Sturm sequences for twelve atoms in a Kerr cavity with eight excitations

A boson a and a spin 6 have H = Ua†²a² + δa†a + g(a†S⁻ + aS⁺), with a†a + Sᶻ = 2. Enclose the two lowest levels E₀ and E₁ for
  (a) U = 2, δ = −6, g = 1
  (b) U = −2, δ = −6, g = 3
  (c) U = −2, δ = −1, g = 2

Bounds are rounded outwards (lower ones down, upper ones up), and square roots are rounded up. Percentages come from the rounded numbers as printed, and are rounded up.

(a) In the states with k photons, for k = 0 to 8, H is tridiagonal, and the squared element from k to k + 1 is cₖ = g²(k + 1)(8 − k)(k + 5). The diagonal is d = (0, −6, −8, −6, 0, 10, 24, 42, 64), and c = (40, 84, 126, 160, 180, 180, 154, 96). With √c ≤ (6.4, 9.2, 11.3, 12.7, 13.5, 13.5, 12.5, 9.8), Gershgorin gives E₀ ≥ −30. Gaussian elimination writes H − E as a sum of squares, weighted by the pivots q₀ = d₀ − E and qₖ₊₁ = dₖ₊₁ − E − cₖ/qₖ. By Sylvester's law of inertia, as many are negative as there are levels below E. They are exact fractions, shown rounded:
E | pivots (rounded) | levels below E
−24.9 | 24.90, 17.29, 12.04, 8.44, 5.94, 4.58, 9.59, 50.84, 87.01 | 0
−24.8 | 24.80, 17.19, 11.91, 8.22, 5.34, 1.11, −113.83, 68.15, 87.39 | 1
−14.9 | 14.90, 6.22, −6.61, 27.95, 9.18, 5.28, 4.82, 24.95, 75.05 | 1
−14.8 | 14.80, 6.10, −6.98, 26.86, 8.84, 4.45, −1.69, 147.92, 78.15 | 2
So −24.9 < E₀ < −24.8 and −14.9 < E₁ < −14.8. E₁ − E₀ is 10 to within 1.0%.

(b) The diagonal is d = (0, −6, −16, −30, −48, −70, −96, −126, −160), and c = (360, 756, 1134, 1440, 1620, 1620, 1386, 864). With √c ≤ (19, 27.5, 33.7, 38, 40.3, 40.3, 37.3, 29.4), Gershgorin gives E₀ ≥ −192.7.
E | pivots (rounded) | levels below E
−184 | 184.00, 176.04, 163.71, 147.07, 126.21, 101.16, 71.99, 38.75, 1.70 | 0
−183 | 183.00, 175.03, 162.68, 146.03, 125.14, 100.05, 70.81, 37.43, −0.09 | 1
−145 | 145.00, 136.52, 123.46, 105.82, 83.39, 55.57, 19.85, −50.83, 2.00 | 1
−144 | 144.00, 135.50, 122.42, 104.74, 82.25, 54.30, 18.17, −58.29, −1.18 | 2
So −184 < E₀ < −183 and −145 < E₁ < −144. E₁ − E₀ is 39 to within 2.6%.

(c) The diagonal is d = (0, −1, −6, −15, −28, −45, −66, −91, −120), and c = (160, 336, 504, 640, 720, 720, 616, 384). With √c ≤ (12.7, 18.4, 22.5, 25.3, 26.9, 26.9, 24.9, 19.6), Gershgorin gives E₀ ≥ −139.6.
E | pivots (rounded) | levels below E
−133 | 133.00, 130.80, 124.43, 113.95, 99.38, 80.76, 58.08, 31.39, 0.77 | 0
−132 | 132.00, 129.79, 123.41, 112.92, 98.33, 79.68, 56.96, 30.19, −0.72 | 1
−102 | 102.00, 99.43, 92.62, 81.56, 66.15, 46.12, 20.39, −19.21, 1.98 | 1
−101 | 101.00, 98.42, 91.59, 80.50, 65.05, 44.93, 18.98, −22.46, −1.91 | 2
So −133 < E₀ < −132 and −102 < E₁ < −101. E₁ − E₀ is 31 to within 3.3%.